Bounds on the magnetization curve of the spin-1 Heisenberg antiferromagnet on the checkerboard lattice, J = (1, 1)

Spins 1 sit on the infinite checkerboard lattice (a square lattice with both diagonals in every other square). Its 2D cell has two sites (A1, A2), and A2(1,0) is A2 shifted by (1,0) cells. Each cell's six bonds form two symmetry classes:
class 1, J₁ = 1: A1–A2, A1–A2(1,0), A1–A2(0,1), A1–A2(1,1) (making a connected net)
class 2, J₂ = 1: A1–A1(0,1), A2–A2(1,0) (making chains)
H = Σ J Sᵢ·Sⱼ − h Σ Sᶻᵢ counts each bond once, with ħ = 1. Bound the ground-state energy per site e at every h ≥ 0, and the field h* at which all spins become polarized.

Decimal bounds and ranges are rounded outwards (lower ends down, upper ends up). Gaps come from the rounded bounds.

Let c₁, c₂ be the mean of ⟨S·S⟩ over each class, and m that of ⟨Sᶻ⟩. Then e = 2c₁ + c₂ − hm. A piece with total spin T has Tᶻ ≤ T, so any rising line under its levels, plotted against T, is an operator inequality in Tᶻ. Averaged over the piece's symmetry copies, it holds for these means in any state. S₁, S₂, … are a piece's spins as listed, and a sum of spins shares its letter with its quantum number.

The bond A1–A2 has levels −2, −1, 1 at T = 0, 1, 2, so c₁ ≥ max[−2, 2m − 2, 4m − 3].
The bond A1–A1(0,1) likewise gives c₂ ≥ max[−2, 2m − 2, 4m − 3].
(a) On the tetrahedron {A1, A2, A1(0,−1), A2(1,0)}, T = S₁+S₂+S₃+S₄ gives S₁·S₂ + S₁·S₃ + S₁·S₄ + S₂·S₃ + S₂·S₄ + S₃·S₄ = (1/2)T(T+1) − 4. Its lowest level for each T is −4, −3, −1, 2, 6 at T = 0, 1, 2, 3, 4, and Tᶻ averages to 4m. So
  4c₁ + 2c₂ ≥ max[−4, 4m − 4, 8m − 5, 12m − 7, 16m − 10].

Minimizing e under these, with c₁ ≤ 1, c₂ ≤ 1 and |m| ≤ 1, gives a broken line:
h | optimal c₁, c₂ | optimal m | e ≥
0 to 2 | 0, −2 | 0 | −2
2 to 4 | 0, −3/2 | 1/4 | −3/2 − (1/4)h
4 to 6 | 1/4, −1 | 1/2 | −1/2 − (1/2)h
6 to 8 | 1/2, 0 | 3/4 | 1 − (3/4)h
above 8 | 1, 1 | 1 | 3 − h
As e is concave in h, and its slope is at least −1, only the corners need proof, each by a positive combination of the inequalities:
  h = 0: e = (2c₁ + c₂) ≥ −2
  h = 2: e = (2c₁ + c₂ − 2m) ≥ −2
  h = 4: e = (2c₁ + c₂ − 4m) ≥ −5/2
  h = 6: e = (2c₁ + c₂ − 6m) ≥ −7/2
  h = 8: e = (2c₁ + c₂ − 8m) ≥ −5

Trial states give upper bounds. In the cone state the spins have azimuth 0° at A1, 180° at A2 in every cell, and one polar angle θ. So e ≤ −sin²θ + 3 cos²θ − h cos θ, which is least at cos θ = (1/8)h, up to 1.
State 1 has A1 down and the rest up: c₁ = −1, c₂ = 1 and m = 0, so e ≤ −1.
State 2 has all spins up: c₁ = 1, c₂ = 1 and m = 1, so e ≤ 3 − h.

The pieces are added one at a time below. Gaps are relative to 1.000, the size of the trial energy at h = 0. The last column is what the inequalities allow once e is at most the trial energy, before that is rounded.
h | e ≥ from bonds | with (a) | e ≤ | gap | m over its saturated value
0 | −6.000 | −2.000 | −1.000 (state 1) | 100% | ≤ 0.38
2 | −6.000 | −2.000 | −1.250 (cone) | 75% | ≤ 0.57
4 | −6.000 | −2.500 | −2.000 (cone) | 50% | ≤ 0.75
6 | −6.000 | −3.500 | −3.250 (cone) | 25% | 0.37 to 0.88

Above h = 8 the lower bound equals the polarized state's energy, so h* ≤ 8. The cone is lower than that state up to h = 8. So h* = 8 exactly.